Sums of squares for a spin-½ chain with XIX and ZZ terms

Each site n ∈ ℤ has a spin ½, with Pauli matrices Xₙ, Yₙ, Zₙ, and

H = Σₙ [−XₙXₙ₊₂ + 0.5 ZₙZₙ₊₁].

Bound the ground-state energy per site, e, by writing H as a constant plus squares.

Bounds are rounded outwards (lower ones down, upper ones up), but values after ≈ are rounded to the nearest. Gaps come from the printed numbers, unless stated otherwise.

Term by term, e ≥ −1.5. Anticommuting terms do better: (−X₁X₃ + 0.5Z₁Z₂)² = 1.25, so e ≥ −√1.25 ≥ −1.119.

A square A†A has a nonnegative mean, and a Pauli string's lies in [−1, 1]. Write ≃ for equality once summed over translates.
A = 4X₁X₃ + Y₁Y₃ − 4X₃X₅ has A†A = 33 − 8Z₁Z₃ − 32X₁X₅.
B = 9 + 2Z₂Z₃ + 2Z₃Z₄ − 4X₁X₃ − 4X₃X₅ has B†B = 121 + 36Z₂Z₃ + 36Z₃Z₄ − 72X₁X₃ + 8Z₂Z₄ − 72X₃X₅ + 32X₁X₅ ≃ 121 + 72Z₁Z₂ − 144X₁X₃ + 8Z₁Z₃ + 32X₁X₅.
The summand of H is then ≃ (1/144) A†A + (1/144) B†B − 77/72, so e ≥ −77/72 ≈ −1.0694.

Matrix-product states of bond dimension χ give e ≤ −1.0320 (χ = 2) and −1.0322 (χ = 4 to 32). From its unrounded means, the best has ⟨A†A⟩ = 1.81 and ⟨B†B⟩ = 3.546. With their weights these contribute 0.0126 + 0.0246 = 0.0372, which up to rounding is its excess over −77/72. The best product state found has −1.0000, which puts the correlation energy at about 0.0322. Gaps to −1.0322 below are fractions of that.

A semidefinite program finds the best squares built from all strings, of limited length, in a window of sites, with leftover terms of H bounded by their size:

most factors | most sites spanned | window | strings | e ≥ | gap | time
1 | 1 | 4 | 13 | −1.5 | 15× | 0.02 s
1 | 1 | 12 | 37 | −1.5 | 15× | 0.02 s
2 | 2 | 4 | 40 | −1.119 | 270% | 0.02 s
2 | 2 | 10 | 112 | −1.083 | 158% | 0.05 s
2 | 3 | 6 | 100 | −1.052 | 61% | 0.05 s
3 | 3 | 4 | 112 | −1.119 | 270% | 0.04 s
3 | 3 | 6 | 208 | −1.0383 | 19% | 0.1 s
2 | 3 | 10 | 184 | −1.044 | 37% | 0.1 s
3 | 3 | 8 | 304 | −1.0357 | 11% | 0.3 s
3 | 3 | 12 | 496 | −1.0348 | 8.1% | 1 s
3 | 4 | 6 | 397 | −1.0371 | 15% | 0.3 s
4 | 4 | 6 | 640 | −1.0371 | 15% | 1 s
4 | 4 | 8 | 1024 | −1.0349 | 8.4% | 7 s

So −1.0348 ≤ e ≤ −1.0322. The lower bound comes from the row (3, 3, 12), by a separate certificate that is not printed. The row (3, 3, 8) falls from −1.0357 to −1.0360 when the squares may not use XₙXₙ₊₁ anywhere, −1.0359 without the identity, −1.0359 without XₙXₙ₊₂, −1.0359 without ZₙZₙ₊₁, −1.0359 without Xₙ and −1.0358 without XₙXₙ₊₁Xₙ₊₂. Dropping Zₙ or XₙZₙ₊₁Xₙ₊₂ alone widens its unrounded gap by under 2%. Other strings, which it uses no more than these, were not tested.

uncertified mean | best row's optimum | trial state
XₙXₙ₊₂ | 0.958 | 0.966
ZₙZₙ₊₁ | −0.155 | −0.134
ZₙZₙ₊₂ | 0.090 | 0.043
XₙXₙ₊₄ | 0.953 | 0.964